A ±J spin glass on the kagome lattice, repeating every 27 sites

The infinite kagome lattice consists of the integer points (x, y) with x and y not both even, with metric R² = x² + xy + y². Spins σ = ±1 have H = −Σ J σσ′, with bonds on the pairs at R² = 1. The couplings have periods (6,0) and (0,6). A cell's sites are a (1,0), b (3,0), c (5,0), d (0,1), e (1,1), f (2,1), g (3,1), h (4,1), i (5,1), j (1,2), k (3,2), l (5,2), m (0,3), n (1,3), o (2,3), p (3,3), q (4,3), r (5,3), s (1,4), t (3,4), u (5,4), v (0,5), w (1,5), x (2,5), y (3,5), z (4,5), A (5,5). Two letters name a bond, which may cross into the next cell. Unless listed, J = 1.

Sample 1: J = −1 on ae, ci, cv, ef, ej, jm, jn, pt, tx.
Sample 2: J = −1 on aw, by, bz, cv, dl, ko, mr, no, sv, tx, wx, xy.
Sample 3: J = −1 on bz, de, di, ef, hi, il, jm, lq, lr, mn, mu, no, os, qr, ru, sv, sw, tx, uA, wx, xy, zA.
Sample 4: J = −1 on ae, bz, ej, gk, qt, ru, wx.

Bound each sample's ground-state energy per cell, E₀, over all configurations of the infinite lattice.

Per cell, E = −S + 2W, where S is the sum of the strengths |J|, and W is that sum over the broken (positive) terms. A loop with a negative product of J is frustrated: it must break a bond. If such loops are weighted so that those through each term add to at most its strength, their total weight is at most W. Those tried here repeat no letter, and loops must close in the infinite lattice.

Sample 1 has S = 54. Its shortest candidates have 3 terms (ade, chi, cvA, pqt, txy), and the best weights give W ≥ 5. Breaking ad, ch, cv, pq, tx in every cell would pay for these, but gives fgkonj no break. Allowing up to 6, 7, 8, 9 terms (6, 27, 101, 211 candidates) gives 6, 31/5, 13/2, 7.
The certificate puts weight 1 on ade, chi, cvA, pqt, txy, bfejnopkg, fghkosnmj. So E₀ ≥ −54 + 2·7 = −40.
Setting σ = +1 only on c, j breaks ae, ch, cA, ef, fj, pt, tx, so W = 7 and E₀ = −40. The shortest loops proved 71% of W. A ground state can break terms with spare strength only at zero density, and here these are aw, ax, by, bz, di, dl, il, lq, lr, mr, mu, qr, ru, sv, sw, uz, uA, vw, wx, yz, zA.

Sample 2 has S = 54. Its shortest candidates have 3 terms (cvA, dil, kop, mru, nos, svw), and the best weights give W ≥ 6.
The certificate puts weight 1 on cvA, dil, kop, mru, nos, svw. So E₀ ≥ −54 + 2·6 = −42.
Setting σ = +1 only on l, o, p, q, r, s, t, u, v, w, y, z, A breaks cA, il, kp, mu, ns, sv, so W = 6 and E₀ = −42.

Sample 3 has S = 54. Its shortest candidates have 3 terms (ade, awx, byz, chi, efj, lqr), and the best weights give W ≥ 6.
The certificate puts weight 1 on ade, awx, byz, chi, efj, lqr. So E₀ ≥ −54 + 2·6 = −42.
Setting σ = +1 only on a, d, e, j, l, n, s, u, x, z breaks aw, de, fj, hi, qr, yz, so W = 6 and E₀ = −42.

Sample 4 has S = 54. Its shortest candidates have 3 terms (ade, awx, byz, efj, ghk, mru, pqt), and the best weights give W ≥ 7.
The certificate puts weight 1 on ade, awx, byz, efj, ghk, mru, pqt. So E₀ ≥ −54 + 2·7 = −40.
Setting σ = +1 on the whole cell breaks ae, bz, ej, gk, qt, ru, wx, so W = 7 and E₀ = −40.

All this took 0.4 s, with the cell's loops already listed.